Confining the equilibrium size of ¹Ag in two electrons on charges 1/3, 1/2, 1/3 and 1/2 (60° rhombus)

Two electrons move in the continuum around fixed point charges: X(1), X(2), X(3) and X(4) go round a rhombus of side R, whose angle at X(1) is 60°. In atomic units Ĥ = h₁ + h₂ + 1/r₁₂ + C/R, with h = −∇²/2 − (1/3)/r_X(1) − (1/2)/r_X(2) − (1/3)/r_X(3) − (1/2)/r_X(4). Here C/R is the centres' exact repulsion, so C is 4·(1/6)/1 + (1/4)/1 + (1/9)/1.732 ≈ 0.981. The point group is D2h, with X(1) at (0.87, 0, 0)R, X(2) at (0, 0.50, 0)R, X(3) at (−0.87, 0, 0)R and X(4) at (0, −0.50, 0)R. E(R) is the lowest level in ¹Ag (totally symmetric). Where is its minimum, with the shape held fixed?

Bounds are rounded outwards (lower ones down, upper ones up), C is rounded down in the bound for small R, and each chord's constant term comes from its rounded slope. Gaps and percentages come from the printed numbers, and the gaps are rounded up.

At each size, h is replaced by certified lower bounds on its levels, and 1/r₁₂ by the smaller (Q r₁₂ Q)⁻¹ on a set Q of orbital pairs. That is Bazley's lower bound on E, and it also gives a ρ below the next level. A normalized ψ of K correlated Gaussians gives the upper bound λ, with residual r = (Ĥ − λ)ψ. For a shift c that makes Ĥ + c positive, (Ĥ − E)(Ĥ − ρ)/(Ĥ + c) ≥ 0. This weighted form of Temple's inequality puts E within the gap μ(ρ + c)/(ρ − λ) of λ, for a certified μ ≥ ⟨r|(Ĥ + c)⁻¹|r⟩, rounded up far enough to cover the rounding of λ. An uncertified scan with a small basis locates the well and guides the choice of sizes. At R = 1.95, where ρ = −0.266 and c = 1.628:

K | λ | weighted gap
8 | −0.4614 | 0.00354·1.362/0.1954 ≤ 0.0247
16 | −0.46265 | 0.000574·1.362/0.19665 ≤ 0.00398
32 | −0.462848 | 8.25×10⁻⁵·1.362/0.196848 ≤ 0.000571
64 | −0.4628769 | 8.70×10⁻⁶·1.362/0.1968769 ≤ 0.0000602
128 | −0.46287979 | 1.01×10⁻⁶·1.362/0.19687979 ≤ 0.00000699
256 | −0.462880088 | 1.16×10⁻⁷·1.362/0.196880088 ≤ 0.000000803

The well's lowest upper bound is U = −0.462880088, at R = 1.95. Other sizes, each with its own c, can do with fewer Gaussians where they lie well above that:

R | Bazley | ρ | K | λ | weighted gap | best lower bound L | seconds
0.9 | −0.2811 | 0.028 | 8 | −0.2644 | 0.00338·2.399/0.2924 ≤ 0.0278 | −0.2811 | 18
1.55 | −0.4625 | −0.224 | 32 | −0.450234 | 8.15×10⁻⁵·1.574/0.226234 ≤ 0.000568 | −0.450802 | 19
1.84 | −0.4732 | −0.257 | 64 | −0.4622050 | 8.35×10⁻⁶·1.42/0.2052050 ≤ 0.0000578 | −0.4622628 | 26
1.918 | −0.4732 | −0.263 | 256 | −0.462842272 | 1.15×10⁻⁷·1.376/0.199842272 ≤ 0.000000792 | −0.462843064 | 150
1.936 | −0.4731 | −0.265 | 256 | −0.462878225 | 1.32×10⁻⁷·1.379/0.197878225 ≤ 0.000000920 | −0.462879145 | 140
1.95 | −0.4730 | −0.266 | 256 | −0.462880088 | 1.16×10⁻⁷·1.362/0.196880088 ≤ 0.000000803 | −0.462880891 | 150
1.952 | −0.4730 | −0.266 | 256 | −0.462878535 | 1.30×10⁻⁷·1.362/0.196878535 ≤ 0.000000900 | −0.462879435 | 160
1.968 | −0.4727 | −0.267 | 256 | −0.462850257 | 1.21×10⁻⁷·1.365/0.195850257 ≤ 0.000000844 | −0.462851101 | 150
2.05 | −0.4717 | −0.271 | 64 | −0.4622928 | 8.84×10⁻⁶·1.321/0.1912928 ≤ 0.0000611 | −0.4623539 | 27
2.4 | −0.4618 | −0.283 | 32 | −0.454442 | 8.52×10⁻⁵·1.199/0.171442 ≤ 0.000596 | −0.455038 | 21
4.5 | −0.3767 | −0.273 | 8 | −0.3723 | 0.00349·0.73/0.0993 ≤ 0.0257 | −0.3767 | 17
9.5 | −0.2904 | −0.234 | 8 | −0.2891 | 0.00109·0.663/0.0551 ≤ 0.0132 | −0.2904 | 16
20 | −0.2679 | −0.208 | 8 | −0.26757 | 0.000181·0.743/0.05957 ≤ 0.00226 | −0.2679 | 43

Scaling lengths by R turns R²Ĥ into a kinetic energy plus R times a fixed potential, so R²E is concave and lies above its chords. Between sizes a and b, R²(E − U) is therefore at least its own chord less |U|(R − a)(b − R). Give each size with L > U the reach w = R√((L − U)/|U|), rounded down. By Cauchy–Schwarz, E stays above U between two sizes whose reaches add up to more than the step between them:

R | L − U | w | w + next w, against the step
0.9 | 0.181780088 | 0.564 | 0.814 > 0.65
1.55 | 0.012078088 | 0.25 | 0.3171 > 0.29
1.84 | 0.000617288 | 0.0671 | 0.0842 > 0.078
1.918 | 0.000037024 | 0.0171 | 0.01986 > 0.018
1.936 | 0.000000943 | 0.00276 | —
1.95 | −0.000000803 | no reach | —
1.952 | 0.000000653 | 0.00231 | 0.01781 > 0.016
1.968 | 0.000028987 | 0.0155 | 0.0846 > 0.082
2.05 | 0.000526188 | 0.0691 | 0.3811 > 0.35
2.4 | 0.007842088 | 0.312 | 2.252 > 2.1
4.5 | 0.086180088 | 1.94 | 7.73 > 5
9.5 | 0.172480088 | 5.79 | 18.69 > 10.5
20 | 0.194980088 | 12.9 | —

For small R, uniting the centres and dropping the electrons' repulsion (1s², charge 5/3) gives E ≥ −25/9 + 0.9808/R, which is at least −0.33 up to R = 0.4. Its reach there is 0.214, and 0.778 > 0.5 joins it to R = 0.9. For large R, the lowest level of h is above −0.1837 at R = 20 and never falls on stretching (Lieb and Simon), so from there on E ≥ −0.3674 > U. Over all R, then, E is lowest between R = 1.936 and 1.952 (±0.41%). The chords there, rounded down to R²E ≥ 1.748379450 − 1.799222584R and 1.756500717 − 1.803387336R, keep E above −0.46288607 and −0.46288090, so that minimum is in [−0.46288607, −0.462880088]. The minimum is between 0.212880088 and 0.21288607 below separated centres with one 1s electron on a charge 1/2 and one 1s electron on another charge 1/2 (−1/8 − 1/8 = −0.25), a depth known to ±0.0014%. Other ways of breaking up, or of changing shape, may lie lower. Bazley's bounds alone first exceed U at R = 1.55 and 2.4, going outwards.